Do 3pσ and 3dσ cross in CaH²⁰⁺?

An electron in ℝ³ has H = −½Δ − 20/r_A − 1/r_B in atomic units, with A and B fixed R apart. In ξ = (r_A+r_B)/R and η = (r_B−r_A)/R, the level 3pσ has axial angular momentum m = 0, one node in ξ and one node in η, and 3dσ has m = 0, no node in ξ and 2 nodes in η (the names are those of the united atom). Are their energies E(R) ever equal?

Bounds are rounded outwards (lower ones down, upper ones up). The column "apart by at least" and the percentage come from the printed bounds.

3pσ starts from charge 21's 3p as −49/2 − (392/9)R². 2sσ and 3pσ never cross, so at large R they end at −50 (n = 2 on A) and −200/9 (n = 3 on A), 3pσ with parabolic numbers n₁ = 1, n₂ = 1. There it is about −200/9 − 1/R.
3dσ starts from charge 21's 3d as −49/2 − (56/9)R². 1sσ, 2pσ and 3dσ never cross, so at large R they end at −200 (n = 1 on A), −50 (n = 2 on A) and −200/9 (n = 3 on A), 3dσ with parabolic numbers n₁ = 0, n₂ = 2. There it is about −200/9 − 1/R − 9/(20R²).
These series put 3pσ lower at small R and 3dσ lower at large R.

With E = −2p²/R², 2r_Ar_B(H−E) is the sum of X = −∂(ξ²−1)∂ + p²(ξ²−1) − 21Rξ on ξ > 1 and Y = −∂(1−η²)∂ + p²(1−η²) − 19Rη on |η| < 1. 3pσ pairs X's second eigenvalue α with Y's second β, and 3dσ the lowest with the third. As α + β grows with p and vanishes at the level, a level is above a trial energy exactly when its α + β > 0 there. On Laguerre and Legendre series, X and Y are diagonal plus a sum of squares. Dropping the squares beyond a cut gives exact floors under α and β, and zeroing the coefficients beyond it gives ceilings.
At R = 0.15 and p = 0.527, 3pσ has α ≤ −2.629 and β ≤ 2.611, so α + β ≤ −0.018; 3dσ has α ≥ −6.323 and β ≥ 6.330, so α + β ≥ 0.007. So 3pσ < −2(0.527/0.15)² < 3dσ.
At R = 0.2 and p = 0.7035, 3pσ has α ≥ −2.882 and β ≥ 2.892, so α + β ≥ 0.01; 3dσ has α ≤ −6.606 and β ≤ 6.591, so α + β ≤ −0.015. So 3dσ < −2(0.7035/0.2)² < 3pσ.
Hence they cross between 0.15 and 0.2. At 0.2, cuts at N Laguerre and L Legendre terms give:
N | L | 3dσ | 3pσ | apart by at least | time
3 | 4 | [−26.2, −24.6] | [−25.0, −24.6] | overlap | 10 ms
3 | 6 | [−24.804, −24.802] | [−24.693, −24.692] | 0.109 | 9 ms

Bisecting [0.15, 0.2], with cuts that enclose each level to 1/30 of their difference before rounding:
R | 3pσ | 3dσ | lower | N, L (each the larger of the two levels')
0.18 | [−24.7436, −24.7434] | [−24.7397, −24.7395] | 3pσ | 4, 7
0.19 | [−24.720, −24.719] | [−24.772, −24.769] | 3dσ | 3, 6
0.185 | [−24.733, −24.731] | [−24.755, −24.754] | 3dσ | 3, 7
0.182 | [−24.7391, −24.7388] | [−24.7456, −24.7455] | 3dσ | 3, 7
0.181 | [−24.7413, −24.7412] | [−24.7426, −24.7425] | 3dσ | 4, 7
0.1805 | [−24.7424, −24.7423] | [−24.7411, −24.7410] | 3pσ | 4, 7
A crossing lies in [0.1805, 0.181], a range of 0.28%. The product RE falls as R grows, by the virial theorem, so the energy there is between 0.181×(−24.742)/0.1805 ≥ −24.82 and 0.1805×(−24.742)/0.181 ≤ −24.67, using long cuts for 3pσ's floor at 0.181 and its ceiling at 0.1805.

There, uncertified, 3pσ has kinetic energy 24.34, ⟨ξ⟩ = 2.77 and ⟨η⟩ = −0.15 in its eigenfunctions of X and Y, and 3dσ has 25.28, 3.83 and −0.18, so the slopes differ by 0.94/0.181 ≈ 5.2. Both have m = 0, yet the non-crossing rule fails, because α is a further conserved quantity: about −2.79 for 3pσ and −6.48 for 3dσ.

Since RE falls, on a stretch [x, y] the difference 3pσ − 3dσ is at least (y × 3pσ's floor at y − x × 3dσ's ceiling at x)/y:
on [0.472, 0.5], (0.472×25.5 − 0.5×23.8)/0.5 ≥ 0.272;
on [0.447, 0.472], (0.447×25.5 − 0.472×23.9)/0.472 ≥ 0.249;
on [0.425, 0.447], (0.425×25.5 − 0.447×24)/0.447 ≥ 0.244;
on [0.405, 0.425], (0.405×25.5 − 0.425×24)/0.425 ≥ 0.300;
on [0.387, 0.405], (0.387×25.4 − 0.405×24.1)/0.405 ≥ 0.171;
on [0.371, 0.387], (0.371×25.4 − 0.387×24.1)/0.387 ≥ 0.249;
on [0.357, 0.371], (0.357×25.4 − 0.371×24.2)/0.371 ≥ 0.241;
on [0.2, 0.20041], (0.2×24.8 − 0.20041×24.7)/0.20041 ≥ 0.0492.
With 45 more such stretches, not shown, that excludes a crossing from 0.2 to 0.5.